Two-sided bounds on the π ionization energies of pteridine

Pteridine, C₆H₄N₄, has the SMILES c1cnc2ncncc2n1, whose order numbers its heavy atoms. It is held planar, with these (y, z) in Å: C1 (0.58, −2.16), C2 (−0.84, −2.12), N3 (−1.53, −1.00), C4 (−0.80, 0.14), N5 (−1.46, 1.33), C6 (−0.71, 2.41), N7 (0.65, 2.49), C8 (1.30, 1.34), C9 (0.63, 0.10), N10 (1.32, −1.07). Hydrogens lie on the outer bisectors, with C–H = 1.09 Å. Ĥ is the Coulomb Hamiltonian of 8 of its 10 valence π electrons (60 electrons in all are frozen) in 8 orbitals: π₂² π₃² π₄² π₅² of Hartree–Fock (RHF) in 6-31G, and the lowest 4 of the 5 virtual π combinations closest to the STO-3G space. Its rounded integrals define a finite-basis problem, not the continuum one. Energies are in eV, with totals counted from E(RHF) = −447.092 Eh. The Fock levels are π₂ −14.90, π₃ −13.57, π₄ −11.01 (24% on N7), π₅ −10.30 (22% on C1), π₆ 2.26, π₇ 3.83 (25% on C4), π₈ 5.67 (21% on C8) and π₉ 8.16 (20% on C2). Percentages are uncertified weights of orbitals on atoms and, below, of vectors in excitations i → a of the RHF determinant (only the largest are listed).

ψ is the lowest of 1764 ¹A′ states (in Cs). Bound the vertical ionization energies I₁ ≤ I₂ ≤ …, counted within each symmetry, to ²A″ states of C₆H₄N₄⁺ in the same orbitals, with trial spaces of up to n + 1 holes and n particles (1h, 2h1p, …) and sharp floors under higher levels. Bounds are rounded outwards. Widths are taken from the printed bounds; other table entries, intermediate steps and diagnostics use unrounded values.

As exceptions, the intervals for I + ε and comparisons between bounds come from the printed numbers. In the tables, the Ritz value θ₁ is an upper bound, and so is rounded up.

A converged Temple bound fixes ψ's energy at −2.4428. Counted from there, Ritz values θ_j are upper bounds on I_j. Let W be the Gram matrix of their residuals, with W₁₁ = σ₁². Let β_m be level m + 1, rounded down after an untimed diagonalization and proved by a Cholesky factorization, so that I_(m+1) ≥ β_m. If θ_m < β_m, the eigenvalues of the m×m matrix θ_j δ_jk − W_jk/√((β_m − θ_j)(β_m − θ_k)) are lower bounds on I₁ to I_m (Lehmann; Temple for m = 1).

²A″ has 2352 states, beginning with 89% π₅ hole, 87% π₄ hole, 82% π₃ hole and 72% π₂ hole, and β₁ = 11.05, β₂ = 13.37 and β₃ = 13.96. The bare π₅ hole has θ = 10.299 + 2.443, and 18% of its variance is from 2h1p terms; its largest part is 8.6% π₃ π₄ π₅ → π₆ π₈. At 4h3p, θ₁ = 10.620, θ₂ = 11.120, W₁₁ = 2.707, W₂₂ = 2.654 and |W₁₂| = 0.2903. Temple gives I₁ ≥ 10.620 − 2.707/(11.05 − 10.620) ≈ 4.32. For m = 2 the diagonal is 10.620 − 2.707/2.750 = 9.64 and 11.120 − 2.654/2.250 = 9.94, and the coupling 0.2903/√(2.750×2.250) = 0.117, so I₁ ≥ 9.59 and I₂ ≥ 9.97.
space | size | ms | θ₁ | σ₁ | I₁ ≥ (m = 1) | I₁ ≥ (m = 2) | I₁ ≥ (m = 3) | I₂ without β₁ | I₃ without β₂
1h | 4 | 10 | 12.75 | 6.62 | – | – | – | ≤ 13.46 | ≤ 16.02
2h1p | 68 | 10 | 12.16 | 5.81 | – | −36.36 | – | [−15.39, 12.67] | ≤ 15.11
3h2p | 412 | 19 | 10.69 | 2.24 | −3.24 | 8.56 | −3.66 | [9.11, 11.22] | [9.19, 13.59]
4h3p | 1176 | 160 | 10.62 | 1.65 | 4.32 | 9.59 | 7.41 | [9.97, 11.12] | [10.20, 13.46]
5h4p | 1940 | 680 | 10.556 | 0.349 | 10.308 | 10.511 | 10.519 | [11.005, 11.058] | [13.05, 13.38]
6h5p | 2284 | 1400 | 10.554 | 0.204 | 10.469 | 10.538 | 10.541 | [11.041, 11.056] | [13.284, 13.377]
At 5h4p, m = 3 is 6.7 times as tight as Temple.

The best bounds, including those from β, compare with Koopmans' theorem (ε is the Fock level, as rounded) as follows, for the distinct tabulated levels enclosed to within 2 eV:
state | largest part | I | width/I | Koopmans' −ε | I + ε
1 ²A″ | 89% π₅ hole | [10.541, 10.554] | 0.12% | 10.30 | [0.241, 0.254]
2 ²A″ | 87% π₄ hole | [11.05, 11.056] | 0.054% | 11.01 | [0.040, 0.046]
3 ²A″ | 82% π₃ hole | [13.37, 13.377] | 0.052% | 13.57 | [−0.200, −0.193]